Ising model on the triangular bilayer, with J₁, J₁′, J₃ and h

The infinite triangular bilayer consists of the integer points (x, y, z) with z = 0 or 1, with metric R² = x² + xy + y² + z². Each site has a spin σ = ±1, and H = Σ J σᵢσⱼ − Σ h σᵢ, counting each pair once, with couplings labelled by symmetry class.

class | R² | example | pairs per site
1 | 1 | (0,0,0) to (1,0,0), Δz = 0 | 3
1′ | 1 | (0,0,0) to (0,0,1), Δz = ±1 | 1/2
3 | 3 | (0,0,0) to (1,1,0) | 3

Bound the ground-state energy per site, E₀, for (J₁, J₁′, J₃, h) = (4, 1, 1, 13), (3, −3, 1, 2), (−10, 9, 11, 32), (−3, 2, 2, 1), (5, 3, −2, 5) and (5, −1, −1, 2).

With spatial averages M = ⟨σ⟩ and C = ⟨σᵢσⱼ⟩, the energy per site is E = 3J₁C₁ + (1/2)J₁′C₁′ + 3J₃C₃ − hM. An inequality that holds in every state of a small cluster can be averaged over all the cluster's symmetry images. That makes it a linear constraint on these moments in any configuration, periodic or not. Below, a, b, c, … are the values on a cluster's sites, in order, and brackets give the classes of their pairs. Each step adds a constraint that the last optimum violates, and minimizes E again. The steps were picked from a wider search, with the final certificate known.

For (4, 1, 1, 13), E = −13M + 12C₁ + (1/2)C₁′ + 3C₃. Term by term, E ≥ −57/2 at the moments (M, C₁, C₁′, C₃) = (1, −1, −1, −1).
On the pair a (0,0,0), b (1,0,0) [in class 1], L₁ = ⟨(1−a)(1−b)⟩ = 1 − 2M + C₁ ≥ 0. It was −2 at the last optimum; now linear programming gives E ≥ −31/2 at (0, −1, −1, −1).
On the equilateral triangle a (0,0,0), b (1,0,0), c (0,1,0) [all pairs in class 1], ⟨(a+b+c)²⟩ = 3 + 6C₁ ≥ 1, as the sum is odd, so L₂ = 1 + 3C₁ ≥ 0. It was −2; now E ≥ −71/6 at (1/3, −1/3, −1, −1).
On (0,0,0), (1,1,0) [in class 3], L₃ = ⟨(1−a)(1−b)⟩ = 1 − 2M + C₃ ≥ 0. It was −2/3; now E ≥ −59/6 at (1/3, −1/3, −1, −1/3).
On (0,0,0), (0,0,1) [in class 1′], L₄ = ⟨(1−a)(1−b)⟩ = 1 − 2M + C₁′ ≥ 0. It was −2/3; now E ≥ −19/2 at (1/3, −1/3, −1/3, −1/3).
On the rhombus a (0,0,0), b (1,0,0), c (0,1,0), d (1,1,0) [ab, ac, bc, bd, cd in class 1; ad in 3], ⟨(a+b+c+d−1)²⟩ = 5 − 8M + 10C₁ + 2C₃ ≥ 1, so L₅ = 2 − 4M + 5C₁ + C₃ ≥ 0. It was −4/3; now E ≥ −13/2 at (1/2, 0, 0, 0).
The certificate is E + 13/2 = (3/4)L₁ + (3/4)L₃ + (1/2)L₄ + (9/4)L₅, in which no term is negative. From above, a search of periodic cells suggests σ = −1 only at (0,0,0), (1,0,1), with periods (2,0,0), (0,2,0) (8-site cell). Per cell 12 of 24, 2 of 4 and 12 of 24 pairs are antiparallel, which matches the optimum, so E₀ = −13/2.
Relative to the ordering energy (a uniformly random configuration’s energy minus this one’s), 13/2, the gap went 338%, 138%, 82%, 51%, 46%, 0, and dropping one constraint reopens it to 9.2% (L₁), 15% (L₃), 7.7% (L₄) or 46% (L₅). For general couplings the multipliers are (5h − 6J₁ − 5J₁′ − 30J₃)/8 on L₁, (18J₃ + h − 6J₁ − J₁′)/8 on L₃, J₁′/2 on L₄ and (6J₁ + J₁′ + 6J₃ − h)/8 on L₅. Varying J₁′ alone, the proof holds for 0 ≤ J₁′ ≤ 11/5. Below 0 the structure is beaten by σ = −1 only at (0,0,0), (0,0,1), with periods (2,0,0), (0,2,0) (8-site cell), with moments (1/2, 0, 1, 0).

For (3, −3, 1, 2), E = −2M + 9C₁ − (3/2)C₁′ + 3C₃. With L₁ to L₅, E ≥ −43/6 at (−1/6, −1/3, 1, −1).
On (2,0,0), (0,1,0), (1,2,0) [all pairs in class 3], (a+b+c)² ≥ 1 gives L₆ = 1 + 3C₃ ≥ 0. It was −2; now E ≥ −11/2 at (0, −1/3, 1, −1/3).
The certificate is E + 11/2 = (13/6)L₂ + (1/2)L₅ + (5/6)L₆ + (3/2)(1 − C₁′). Take σ = −1 only where y ≡ 0 mod 2 (4-site cell). Per cell 8 of 12, 0 of 2 and 8 of 12 pairs are antiparallel, which matches the optimum, so E₀ = −11/2.
Relative to the ordering energy, 11/2, the gap went 30%, 0, and dropping one constraint reopens it to 79% (L₂), 12% (L₅) or 30% (L₆). As M = (5/12)L₂ − (1/4)L₅ + (1/12)L₆, any configuration within ε of E₀ has −(1/2)ε ≤ M ≤ (5/26)ε.

For (−10, 9, 11, 32), E = −32M − 30C₁ + (9/2)C₁′ + 33C₃. With L₁ to L₆, E ≥ −319/6 at (1/3, 1, −1/3, −1/3).
On (0,0,0), (1,0,0), (1,1,0) [ab, bc in 1; ac in 3], (a−b+c)² ≥ 1 gives L₇ = 1 − 2C₁ + C₃ ≥ 0. It was −4/3; now E ≥ −199/6 at (1/3, 1/3, −1/3, −1/3).
On the centred triangle a (1,−1,0), b (−1,0,0), c (0,0,0), d (0,1,0) [ac, bc, cd in 1; ab, ad, bd in 3], ⟨(a+b−c+d−1)²⟩ = 5 − 4M − 6C₁ + 6C₃ ≥ 1, so L₈ = 2 − 2M − 3C₁ + 3C₃ ≥ 0. It was −2/3; now E ≥ −53/2 at (1/3, 1/9, −1/3, −1/3).
The certificate is E + 53/2 = (3/2)L₃ + (9/2)L₄ + (1/2)L₆ + 10L₈. Take σ = −1 only where y − z ≡ 0 mod 3 (6-site cell). Per cell 8 of 18, 2 of 3 and 12 of 18 pairs are antiparallel, which matches the optimum, so E₀ = −53/2.
Relative to the ordering energy, 53/2, the gap went 101%, 25%, 0, and dropping one constraint reopens it to 1.4% (L₃), 26% (L₄), 2.5% (L₆) or 25% (L₈). For general couplings the multipliers are (2J₁ − J₁′ + h)/2 on L₃, J₁′/2 on L₄, (4J₁ + J₁′ + 6J₃ − h)/6 on L₆ and −J₁ on L₈. Varying J₃ alone, the proof holds for J₃ ≥ 21/2. Below 21/2 the structure is beaten by σ = +1 everywhere, with moments (1, 1, 1, 1).

For (−3, 2, 2, 1), E = −M − 9C₁ + C₁′ + 6C₃. With L₁ to L₈, E ≥ −6 at (0, 1/3, −1, −1/3).
The certificate is E + 6 = (1/4)L₆ + (15/4)L₇ + (1/2)L₈ + (1 + C₁′). Take σ = −1 only where y + 2z ≡ 0, 1 mod 4 (8-site cell). Per cell 8 of 24, 4 of 4 and 16 of 24 pairs are antiparallel, which matches the optimum, so E₀ = −6.
Relative to the ordering energy, 6, dropping one constraint reopens the gap to 8.3% (L₆) or 83% (L₇). Dropping just L₈ costs nothing. The simpler choice of σ = −1 only where z ≡ 0 mod 2 (2-site cell) has moments (0, 1, −1, 1), so the certificate's nonzero terms are L₆ = 4 and L₈ = 2, and it lies (1/4)·4 + (1/2)·2 = 2 above the lower bound.

For (5, 3, −2, 5), E = −5M + 15C₁ + (3/2)C₁′ − 6C₃. With L₁ to L₈, E ≥ −79/6 at (1/3, −1/3, −1/3, 1).
The certificate is E + 79/6 = L₁ + (14/3)L₂ + (3/2)L₄ + 6(1 − C₃). Take σ = −1 only where x − y − z ≡ 0 mod 3 (6-site cell). Per cell 12 of 18, 2 of 3 and 0 of 18 pairs are antiparallel, which matches the optimum, so E₀ = −79/6.
Relative to the ordering energy, 79/6, dropping one constraint reopens the gap to 52% (L₂) or 7.6% (L₄). Dropping just L₁ costs nothing. As C₁′ = −1/3 − L₁ + (1/3)L₂ + L₄, any configuration within ε of E₀ has −1/3 − ε ≤ C₁′ ≤ −1/3 + (2/3)ε.

For (5, −1, −1, 2), E = −2M + 15C₁ − (1/2)C₁′ − 3C₃. With L₁ to L₈, E ≥ −55/6 at (1/3, −1/3, 1, 1).
The certificate is E + 55/6 = L₁ + (14/3)L₂ + (1/2)(1 − C₁′) + 3(1 − C₃). Take σ = −1 only where x − y ≡ 0 mod 3 (6-site cell). Per cell 12 of 18, 0 of 3 and 0 of 18 pairs are antiparallel, which matches the optimum, so E₀ = −55/6.
Relative to the ordering energy, 55/6, dropping one constraint reopens the gap to 91% (L₂). Dropping just L₁ costs nothing. The simpler choice of σ = −1 only where y ≡ 0 mod 2 (4-site cell) has moments (0, −1/3, 1, −1/3), so the certificate's nonzero terms are L₁ = 2/3 and 1 − C₃ = 4/3, and it lies 2/3 + 3·(4/3) = 14/3 above the lower bound.

The searches whose results were kept took 0.8 s.